Quantum bond vibrations in a C₂₀H₁₄ skeleton with two six-membered rings and two seven-membered rings

In a Su–Schrieffer–Heeger model without Coulomb terms, 20 π electrons in all, each of spin ½, move on 20 carbon atoms, bonded along 1–2–3–4–5–6–7–8–9–10–1, 3–8, 6–15–14–13–12–11–7, 13–20–19–18–17–16–14. The one-electron matrix h has −t on each of the 23 bonds, and each t is the coordinate of its own untruncated oscillator, with the potential (t − 1)²/κ and the quantum ω. In units of an unstrained bond's hopping, κ = 0.4 and ω = 0.1. Enclose the ground energy E, counted from the free oscillators' zero-point energy.

Bounds are rounded outwards (lower ones down, upper ones up), and both terms of a bond's energy are rounded so as to lower it. The tables' gaps come from the printed numbers.

At t = 1, det(x + h) = x²⁰ − 23x¹⁸ + 221x¹⁶ − 1160x¹⁴ − 4x¹³ + 3651x¹² + 52x¹¹ − 7115x¹⁰ − 254x⁹ + 8546x⁸ + 594x⁷ − 6071x⁶ − 698x⁵ + 2302x⁴ + 388x³ − 354x² − 78x + 1. The occupied Hückel levels are −2.458, −2.196, −1.799, −1.589, −1.435, −1.363, −1.110, −0.937, −0.670, −0.012, which before rounding give −27.139. A Lewis structure that doubles 1–10, 2–3, 4–5, 6–7, 8–9, 11–12, 13–20, 14–15, 16–17, 18–19, at t = 1.4, gives E ≤ −10·2.4 = −24.

At any geometry the electrons' energy is at least −tr|X|, with X = h − μ, and tr|X| ≤ tr(A + XA⁻¹X)/2 for every matrix A > 0. That is quadratic in the t's, so H lies above a set of softened harmonic oscillators. For μ = 0 and a diagonal A, each atom adds −A/2. A bond gains −ct², with c the mean of 1/A on its two atoms, and its ground energy is −c/(1 − κc) + (ω/2)(√(1 − κc) − 1).
A = 1.9, as in McClelland's bound, gives E ≥ −20·0.95 − 23(0.6667 + 0.0056) = −34.4629. Better, take A = 1.8 on the 14 atoms with two bonds and 2.2 on the six atoms with three bonds:
nine bonds of type 2–2: c = 5/9, 1 − κc = 7/9, energy −0.7143 − 0.006
ten bonds of type 2–3: c = 50/99, 1 − κc = 79/99, energy −0.633 − 0.0054
four bonds of type 3–3: c = 5/11, 1 − κc = 9/11, energy −0.5556 − 0.0048
So E ≥ −(14·1.8 + 6·2.2)/2 − 9·0.7203 − 10·0.6384 − 4·0.5604 = −34.3083.

From above, relaxing the bonds to t = 1 + κp, with p the bond order, moves the levels to −3.01, −2.70, −2.23, −1.98, −1.78, −1.69, −1.37, −1.18, −0.87, −0.06, at an elastic cost of 3.322. From the unrounded levels, that determinant gives E ≤ −30.431, and mixing in states with one phonon and one electron–hole pair gives E ≤ −30.486 (40 ms). The unrounded levels' HOMO–LUMO gap goes from 0.275 to 0.438. The tables give upper minus lower bound relative to the upper bound's gain over Hückel, here 3.347. The choice A = |X|, with μ at the Fermi level, makes the inequality exact at one geometry. At the relaxed one its diagonal is 1.67, 1.62, 1.96, 1.60, 1.63, 1.92, 1.85, 1.94, 1.63, 1.67, 1.58, 1.57, 1.87, 1.90, 1.47, 1.54, 1.62, 1.57, 1.61, 1.54. The first two rows are worked above, and each later bound is a separate certificate with a full matrix A.
A | E ≥ | gap
a number | −34.4629 | 119%
by number of bonds | −34.3083 | 114%
|X| with every t ≈ 1.24 | −30.923 | 13%
|X| at the relaxed geometry | −30.711 | 6.7%
optimized (30 ms) | −30.694 | 6.2%

At the relaxed geometry the comparison potential touches the true one and is convex, so for classical nuclei that geometry is the global minimum (to 10⁻⁶ in energy). The optimized A leaves frequencies of 0.58 to 0.90 times ω. Against the determinant it loses 0.263, 5.5% of that in the potential's minimum and 94.5% in zero-point energy, while the phonon admixture gains 0.055. Uncertified:
bonds | Hückel p | relaxed t | mean t in the lower bound
1–2, 9–10 | 0.71 | 1.29 | 1.29
1–10 | 0.61 | 1.24 | 1.24
2–3, 8–9 | 0.57 | 1.22 | 1.23
3–4 | 0.52 | 1.21 | 1.20
3–8 | 0.52 | 1.21 | 1.21
4–5 | 0.75 | 1.30 | 1.30
5–6 | 0.53 | 1.21 | 1.21
6–7 | 0.53 | 1.23 | 1.22
6–15 | 0.54 | 1.19 | 1.20
7–8 | 0.50 | 1.20 | 1.20
7–11 | 0.50 | 1.18 | 1.19
11–12 | 0.75 | 1.32 | 1.30
12–13, 14–16 | 0.49 | 1.17 | 1.19
13–14 | 0.48 | 1.18 | 1.18
13–20 | 0.60 | 1.27 | 1.25
14–15 | 0.62 | 1.27 | 1.26
16–17 | 0.72 | 1.31 | 1.29
17–18 | 0.57 | 1.20 | 1.22
18–19 | 0.67 | 1.29 | 1.27
19–20 | 0.62 | 1.22 | 1.24

one change | range of relaxed t | E ≥, relaxed A | E ≥, optimized A | E ≤ | gap
ω = 0.03 | as above | −30.516 | −30.514 | −30.449 | 2.0%
ω = 0.3 | as above | −31.269 | −31.152 | −30.575 | 17%
ω = 0.5 | as above | −31.827 | −31.565 | −30.648 | 26%
ω = 1 | as above | −33.221 | −32.499 | −30.789 | 47%
κ = 0.1 | 1.05 to 1.08 | −28.038 | −28.035 | −27.974 | 7.3%
κ = 0.2 | 1.09 to 1.16 | −28.933 | −28.925 | −28.810 | 6.9%
κ = 0.3 | 1.13 to 1.24 | −29.824 | −29.811 | −29.647 | 6.5%
κ = 1.2 | 1.40 to 2.06 | unstable | −37.765 | −37.333 | 4.2%
κ = 1.5 | 1.46 to 2.35 | unstable | −40.451 | −39.964 | 3.8%